The first gap of the optical superlattice 3 cos 2x + 5 cos 8x − 6 cos 10x

An atom on the infinite line has H = −d²/dx² + V with V = 3 cos 2x + 5 cos 8x − 6 cos 10x, of period π, in recoil units. Bound the gap between bands 1 and 2.

Bounds are rounded outwards (lower ones down, upper ones up). Percentages, and bounds on the gap for this V, come from the printed numbers.

V is even, so by Floquet theory gap n lies between the levels aₙ and bₙ that grow out of cos nx and sin nx. Here they are a₁ and b₁, of antiperiod π. Subdividing the period proves V ≥ v = −12.7, against −14 from the amplitudes alone.

a₁ is the lowest level among cos x, cos 3x, cos 5x, …, where
V cos x = 1.5 cos x + 1.5 cos 3x + 2.5 cos 7x − 0.5 cos 9x − 3 cos 11x
V cos 3x = 1.5 cos x + 4 cos 5x − 3 cos 7x + 2.5 cos 11x − 3 cos 13x
V cos 5x = 4 cos 3x − 3 cos 5x + 1.5 cos 7x + 2.5 cos 13x − 3 cos 15x
V cos 7x = 2.5 cos x − 3 cos 3x + 1.5 cos 5x + 1.5 cos 9x + 2.5 cos 15x − 3 cos 17x
V cos 9x = −0.5 cos x + 1.5 cos 7x + 1.5 cos 11x + 2.5 cos 17x − 3 cos 19x
Twice the mean of f(H − E)g, for f and g up to cos 9x, is the matrix

  [2.5 − E, 1.5, 0, 2.5, −0.5]
  [1.5, 9 − E, 4, −3, 0]
  [0, 4, 22 − E, 1.5, 0]
  [2.5, −3, 1.5, 49 − E, 1.5]
  [−0.5, 0, 0, 1.5, 81 − E]

At E = 1.9 its pivots in Gaussian elimination (exact in sign) are 0.600, 3.35, 15.3, 0.873 and −0.0540. As one is negative, min–max gives a₁ < 1.9. On the omitted waves H − E ≥ q² + v − E, where q ≥ 11 is the wave number. So the Schur complement is at least the matrix minus Σ uuᵀ/(q² + v − E), with u each wave's column of couplings. For the lower bound take E = 1.77:

omitted | u | denominator
cos 11x | (−3, 2.5, 0, 0, 1.5) | 121 − 12.7 − 1.77 = 106.53
cos 13x | (0, −3, 2.5, 0, 0) | 169 − 12.7 − 1.77 = 154.53
cos 15x | (0, 0, −3, 2.5, 0) | 225 − 12.7 − 1.77 = 210.53
cos 17x | (0, 0, 0, −3, 2.5) | 289 − 12.7 − 1.77 = 274.53
cos 19x | (0, 0, 0, 0, −3) | 361 − 12.7 − 1.77 = 346.53

The entries that change are
(1, 1): 0.73 − 9/106.53 ≈ 0.6455
(1, 2): 1.5 + 7.5/106.53 ≈ 1.5704
(1, 5): −0.5 + 4.5/106.53 ≈ −0.4578
(2, 2): 7.23 − 6.25/106.53 − 9/154.53 ≈ 7.1131
(2, 3): 4 + 7.5/154.53 ≈ 4.0485
(2, 5): 0 − 3.75/106.53 ≈ −0.0352
(3, 3): 20.23 − 6.25/154.53 − 9/210.53 ≈ 20.1468
(3, 4): 1.5 + 7.5/210.53 ≈ 1.5356
(4, 4): 47.23 − 6.25/210.53 − 9/274.53 ≈ 47.1675
(4, 5): 1.5 + 7.5/274.53 ≈ 1.5273
(5, 5): 79.23 − 2.25/106.53 − 6.25/274.53 − 9/346.53 ≈ 79.1601

The pivots become 0.646, 3.29, 15.2, 1.80 and 48.0. As none is negative, a₁ ≥ 1.77.

b₁ is the lowest level among sin x, sin 3x, sin 5x, …, where
V sin x = −1.5 sin x + 1.5 sin 3x − 2.5 sin 7x + 5.5 sin 9x − 3 sin 11x
V sin 3x = 1.5 sin x − sin 5x + 3 sin 7x + 2.5 sin 11x − 3 sin 13x
V sin 5x = −sin 3x + 3 sin 5x + 1.5 sin 7x + 2.5 sin 13x − 3 sin 15x
V sin 7x = −2.5 sin x + 3 sin 3x + 1.5 sin 5x + 1.5 sin 9x + 2.5 sin 15x − 3 sin 17x
V sin 9x = 5.5 sin x + 1.5 sin 7x + 1.5 sin 11x + 2.5 sin 17x − 3 sin 19x
Up to sin 9x the matrix is

  [−0.5 − E, 1.5, 0, −2.5, 5.5]
  [1.5, 9 − E, −1, 3, 0]
  [0, −1, 28 − E, 1.5, 0]
  [−2.5, 3, 1.5, 49 − E, 1.5]
  [5.5, 0, 0, 1.5, 81 − E]

At E = −1.27 its pivots are 0.770, 7.35, 29.1, 33.5 and −1.33. As one is negative, b₁ < −1.27. For the lower bound take E = −1.39:

omitted | u | denominator
sin 11x | (−3, 2.5, 0, 0, 1.5) | 121 − 12.7 + 1.39 = 109.69
sin 13x | (0, −3, 2.5, 0, 0) | 169 − 12.7 + 1.39 = 157.69
sin 15x | (0, 0, −3, 2.5, 0) | 225 − 12.7 + 1.39 = 213.69
sin 17x | (0, 0, 0, −3, 2.5) | 289 − 12.7 + 1.39 = 277.69
sin 19x | (0, 0, 0, 0, −3) | 361 − 12.7 + 1.39 = 349.69

The entries that change are
(1, 1): 0.89 − 9/109.69 ≈ 0.80795
(1, 2): 1.5 + 7.5/109.69 ≈ 1.56837
(1, 5): 5.5 + 4.5/109.69 ≈ 5.54102
(2, 2): 10.39 − 6.25/109.69 − 9/157.69 ≈ 10.27595
(2, 3): −1 + 7.5/157.69 ≈ −0.95244
(2, 5): 0 − 3.75/109.69 ≈ −0.03419
(3, 3): 29.39 − 6.25/157.69 − 9/213.69 ≈ 29.30825
(3, 4): 1.5 + 7.5/213.69 ≈ 1.53510
(4, 4): 50.39 − 6.25/213.69 − 9/277.69 ≈ 50.32834
(4, 5): 1.5 + 7.5/277.69 ≈ 1.52701
(5, 5): 82.39 − 2.25/109.69 − 6.25/277.69 − 9/349.69 ≈ 82.32124

The pivots become 0.808, 7.23, 29.2, 33.8 and 0.633. As none is negative, b₁ ≥ −1.39.

So 3.04 ≤ a₁ − b₁ ≤ 3.29. With other numbers of waves in each sector:

waves | b₁ | a₁ | uncertainty/gap | time
1 | [−4.4, −0.4] | [−4.1, 2.6] | 338% | 2 ms
2 | [−1.50, −0.73] | [1.64, 2.18] | 41% | 2 ms
3 | [−1.50, −0.73] | [1.69, 2.13] | 38% | 2 ms
4 | [−1.45, −0.90] | [1.77, 1.91] | 22% | 2 ms
5 | [−1.39, −1.27] | [1.77, 1.90] | 7.9% | 2 ms
6 | [−1.3762, −1.3735] | [1.7875, 1.7951] | 0.33% | 2 ms
7 | [−1.37602, −1.37519] | [1.78804, 1.78891] | 0.054% | 2 ms
8 | [−1.37601, −1.37532] | [1.78807, 1.78831] | 0.029% | 2 ms
9 | [−1.37599, −1.37575] | [1.788084, 1.788120] | 0.0087% | 3 ms
10 | [−1.375983, −1.375961] | [1.788084, 1.788112] | 0.0016% | 3 ms
11 | [−1.37598155, −1.37598133] | [1.7880856, 1.7880868] | 4.5×10⁻⁵% | 3 ms

The gap therefore lies in [3.16406693, 3.16406835].

A band's Wannier function is centred on x = 0 if its two edges have the same parity, and on π/2 otherwise (Kohn, Zak). Certified with up to 24 waves, and rounded outwards:

band | bottom | top | centre
1 | a₀ ≥ −1.54 | b₁ ≤ −1.37 | π/2
2 | a₁ ≥ 1.78 | b₂ ≤ 3.15 | π/2
3 | a₂ ≥ 4.49 | a₃ ≤ 7.98 | 0

Changing one amplitude:

amplitude of cos 10x | a₁ − b₁
6 | [2.54, 2.55]
0 | [2.86, 2.87]
−3 | [3.01, 3.02]
−6 | [3.16, 3.17]
−12 | [3.41, 3.42]
−18 | [3.60, 3.61]